Gap of an XYZ ferromagnet at its factorizing field on the Lieb lattice

Spins ½ sit on the Lieb lattice (each corner site has 4 neighbours; each edge site has 2 neighbours). H sums a term h over the bonds: P + (2/3)Q, where P projects on 2|↑↑⟩ − 3|↓↓⟩ and Q on the singlet. Bound the least nonzero level Δ in the limit of large tori.

All bounds are rounded outwards (lower ones down, upper ones up). The percentage width comes from the printed bounds.

In Pauli matrices, h = 5/12 − (31/78)XX′ + (5/78)YY′ + (1/12)ZZ′ − (5/52)(Z + Z′). The two uniform products of |↑⟩ ± (√6/3)|↓⟩ have zero energy, and overlap by 1/5 per site.

Upper bounds. Call one ground state's spin 0 and the orthogonal spin 1. Then h gives 01 the energy 31/39 and 11 the energy 1/13, with amplitude 5/39 for 01 ↔ 10 and −√6/13 for 01 ↔ 11. Waves of a few flips become orthogonal to both ground states on large tori. One flip spread evenly over all sites costs 8/3 × 12/13 = 32/13. The normalized uniform waves of one flip on corner sites, one flip on edge sites and two on bonds have the matrix [[124/39,10√2/39,−2√6/13], [10√2/39,62/39,−2√3/13], [−2√6/13,−2√3/13,127/39]], whose lowest level gives Δ ≤ 1.50. The best one-flip Bloch wave found gives Δ ≤ 1.52. Bloch waves of all configurations within 1, 2 moves of one flip (7, 23 per cell, 0.03 s) give 1.50, 1.49, and 98.5% of the best one's weight is on single flips. Allowing up to 5 moves gains nothing in the first 3 digits.

Lower bounds come from H² ≥ γH. In H², products of disjoint bonds are ≥ 0, and adjacent ones obey {h,h′} ≥ −c(h + h′), with c set by the worse parity sector of three spins:
on ↓↑↑, ↑↓↑, ↑↑↓, ↓↓↓: h + h′ = [[25,−13,0,−18], [−13,26,−13,0], [0,−13,25,−18], [−18,0,−18,54]]/39, {h,h′} = [[312,−325,493,−720], [−325,338,−325,468], [493,−325,312,−720], [−720,468,−720,1458]]/1521, c = 181/975
Also (2/3)h ≤ h² ≤ h. So each bond is left with γ = 2/3 − 4 × 181/975 ≈ −0.076, which proves nothing.

Knabe's argument squares the star of bonds at each site, which counts each adjacent pair once and each h² twice. The star of 4 at corner sites has gap ≥ 0.74 (a root of 1521x⁴ − 12090x³ + 32770x² − 35140x + 12504) and the star of 2 at edge sites has gap 25/39. Then each bond is left with γ = 0.74 + 25/39 − 1, and Δ ≥ 0.381.
The octagons of bonds have gap ≥ 1.057. Square each instead, with weight 1/2 so that no product is overcounted, correct the count of h², and pay c for the adjacent pairs left over. Then each bond is left with γ = 1 × 1.057 − 2 × 181/975, and Δ ≥ 0.685.

A semidefinite program instead splits H² − γH, sharing out its nearby products and each P and Q among clusters so that every cluster's operator is ≥ 0:
clusters added | shapes so far | unknown weights | Δ ≥ | seconds
three connected sites | 2 | 4 | 0.0841 | 0.02
a site with its neighbours and all their mutual bonds | 3 | 7 | 0.567 | 0.03
loops of 8 sites | 4 | 15 | 1.21 | 0.6
all connected sets of 4 | 6 | 27 | 1.21 | 0.5
all connected sets of 5 | 11 | 69 | 1.37 | 0.6
Without the products of disjoint bonds, the last row would give 0.575.

So 1.37 ≤ Δ ≤ 1.49, a width of 8.1% of the upper bound.